Two qubits with antisymmetric exchange, and two modes with transverse coupling

With Pauli matrices X, Y, Z and untruncated oscillators a and b, in units of a's quantum,
H = 0.25(Z₁ + Z₂) − 0.5(X₁Z₂ − Z₁X₂) + a†a + b†b + 0.6(X₁ + X₂)(a + a†) + 0.6(X₁ + X₂)(b + b†).
Bound the ground energy E from below, by sums of squares and by constraints on the ground state's moments.

Bounds are rounded outwards (lower ones down, upper ones up). Gaps and percentages come from the printed numbers, unless stated otherwise.

H is real and commutes with the relabelling (b → a, a → b). A Ritz state with up to 20 quanta gives E ≤ −3.00093, which is S ≈ 1.88 below the uncoupled level at −1.118. Dropping the squares A†A with A = 0.6(X₁ + X₂) + a and A†A with A = 0.6(X₁ + X₂) + b leaves −1.44 + 0.25(Z₁ + Z₂) − 1.44X₁X₂ − 0.5(X₁Z₂ − Z₁X₂), so E ≥ −3.2631, a gap of 0.14 S.

Any other squares A†A may be dropped too, if what remains acts on the qubits alone. Letting A combine a, a†, b, b† and qubit operators of the same symmetry gives −3.0532, closing 80% of that gap. Further terms in A, the best pair first, with the runners-up in brackets:
X₁X₂a and X₁X₂a†: −3.0343, 87% closed (in their place, the pair with X₁X₂b would reach about −3.0343 and that with Y₁Y₂a −3.0351).
X₁X₂b and X₁X₂b†: −3.0093, 97% closed (in their place, the pair with X₁Z₂b would reach about −3.0219 and that with Z₁X₂b −3.0219).

Pruned and rounded, such a certificate is H = R + Σ Qᵢⱼvᵢ†vⱼ, with Q positive semidefinite and given by its lower triangle:
v = (X₁, iY₁, X₂, iY₂, iX₁Y₂, iY₁X₂, a, a†, b, X₁X₂a, X₁X₂a†),
Q = [0.72; −0.06, 0.01; 0.72, −0.06, 0.72; −0.06, 0.01, −0.06, 0.01; 0.12, −0.02, 0.12, −0.02, 0.04; −0.12, 0.02, −0.12, 0.02, −0.04, 0.04; 0.3, −0.05, 0.3, −0.05, 0.1, −0.1, 0.25; 0.3, −0.05, 0.3, −0.05, 0.1, −0.1, 0.25, 0.25; 0.6, 0, 0.6, 0, 0, 0, 0, 0, 1; 0.3, −0.05, 0.3, −0.05, 0.1, −0.1, 0.25, 0.25, 0, 0.25; −0.3, 0.05, −0.3, 0.05, −0.1, 0.1, −0.25, −0.25, 0, −0.25, 0.25].
Expanding reproduces H's terms with oscillators, for example:
X₁a: 0.3 + 0.3 + 0.3 − 0.3 = 0.6
X₂a: 0.3 − 0.3 + 0.3 + 0.3 = 0.6
a†a: 0.25 + 0.25 + 0.25 + 0.25 = 1
iY₁a: 0.05 − 0.05 = 0
Z₁a: 0.1 − 0.1 = 0
iY₂a: 0.05 − 0.05 = 0
Z₂a: −0.1 + 0.1 = 0
iX₁Y₂a: −0.1 + 0.1 = 0
X₁Z₂a: 0.05 − 0.05 = 0
iY₁X₂a: 0.1 − 0.1 = 0
What remains is R = −2.04 + 0.04(X₁ − X₂) + 0.13(Z₁ + Z₂) − 0.94X₁X₂ − 0.26(X₁Z₂ − Z₁X₂) − 0.02Y₁Y₂ + 0.08Z₁Z₂, whose lowest eigenvalue gives E ≥ −3.08. This short version closes 70% of the first gap.

Allowing every A that is linear in the oscillators is the same as minimizing ⟨H⟩ over moments of degree 2 with all ⟨A†A⟩ ≥ 0, and gives −3.0085. An eigenstate also has ⟨[H, O]⟩ = 0, which that optimum violates. Of the most violated cases, these four gain most, with shares from unrounded bounds:
[H, Z₂a] = −0.6iY₂ − 0.6X₁Z₂ − Z₂a − iZ₁Y₂a − 1.2i(Y₂a² + Y₂a†a + Y₂ab + Y₂b†a) has the mean 0.15. Imposed alone, it closes 24% of what is left.
[H, Z₁a] = −0.6iY₁ − 0.6Z₁X₂ − Z₁a + iY₁Z₂a − 1.2i(Y₁a² + Y₁a†a + Y₁ab + Y₁b†a) has the mean −0.15. Imposed alone, it closes 24% of what is left.
[H, X₁X₂a²] = −1.2(X₁a + X₂a) + i(Y₁a² − Y₂a²) − 2X₁X₂a² + 0.5i(X₁Y₂a² + Y₁X₂a²) has the mean 0.098. Imposed alone, it closes 6.9% of what is left.
[H, X₁X₂ab] = −0.6(X₁a + X₂a + X₁b + X₂b) + i(Y₁ab − Y₂ab) − 2X₁X₂ab + 0.5i(X₁Y₂ab + Y₁X₂ab) has the mean 0.098. Imposed alone, it closes 6.9% of what is left.
A ground state has ⟨O†[H, O]⟩ ≥ 0 as well, since O cannot lower its energy. The cases that limit the fourth moments are
O = a²: ⟨1.2(X₁a†²a + X₂a†²a) + 2a†²a²⟩ ≤ 0.
O = ab: ⟨0.6(X₁a†b†a + X₂a†b†a + X₁a†b†b + X₂a†b†b) + 2a†b†ab⟩ ≤ 0.
O = b²: ⟨1.2(X₁b†²b + X₂b†²b) + 2b†²b²⟩ ≤ 0.

In the table O runs over the products whose commutator fits the degree, and ⟨Oᵢ†[H, Oⱼ]⟩ is a positive matrix. A row keeps the bound from a subset of its constraints if that came out higher.
constraints | moments | lower bound | gap/S | time
degree 2: squares | 77 | −3.0085 | 0.0040 | 20 ms
and [H, O] | 77 | −3.0033 | 0.0013 | 20 ms
and O†[H, O] | 77 | −3.0024 | 7.8e-4 | 80 ms
degree 4: squares alone | 315 | −3.0085 | 0.0040 | 0.7 s
and O†[H, O] for O = a², ab, b² | 315 | −3.0048 | 0.0021 | 0.5 s
and [H, O] | 315 | −3.00194 | 5.4e-4 | 0.6 s
and O†[H, O] | 315 | −3.00194* | 5.4e-4 | 3 s
*Proved, but the solver was too inaccurate to tell whether these constraints give more.
Squares of degree 4 alone gain nothing, as their quartic terms cannot cancel. The solver's residuals are bounded with the ground state's ‖aᵏψ‖ ≤ 1.2ᵏ and ‖bᵏψ‖ ≤ 1.2ᵏ, which follow from taking those powers for O. Maximizing ⟨H⟩ under the last row's constraints gives E ≤ −2.9982 with no trial state.

With ⟨H⟩ held below the Ritz bound, the sixth row encloses these moments of the equal mixture of ground states:
moment | first row's optimum (uncertified) | proved
⟨Z₁⟩ | −0.103 | [−0.23, 0.04]
⟨Z₂⟩ | −0.103 | [−0.23, 0.04]
⟨X₁Z₂⟩ | 0.205 | [0.13, 0.27]
⟨Z₁X₂⟩ | −0.205 | [−0.27, −0.13]
⟨X₁a⟩ | −1.138 | [−1.16, −1.12]
⟨X₂a⟩ | −1.138 | [−1.16, −1.12]
⟨a²⟩ | 1.365 | [1.35, 1.37]
⟨a†a⟩ | 1.354 | [1.33, 1.36]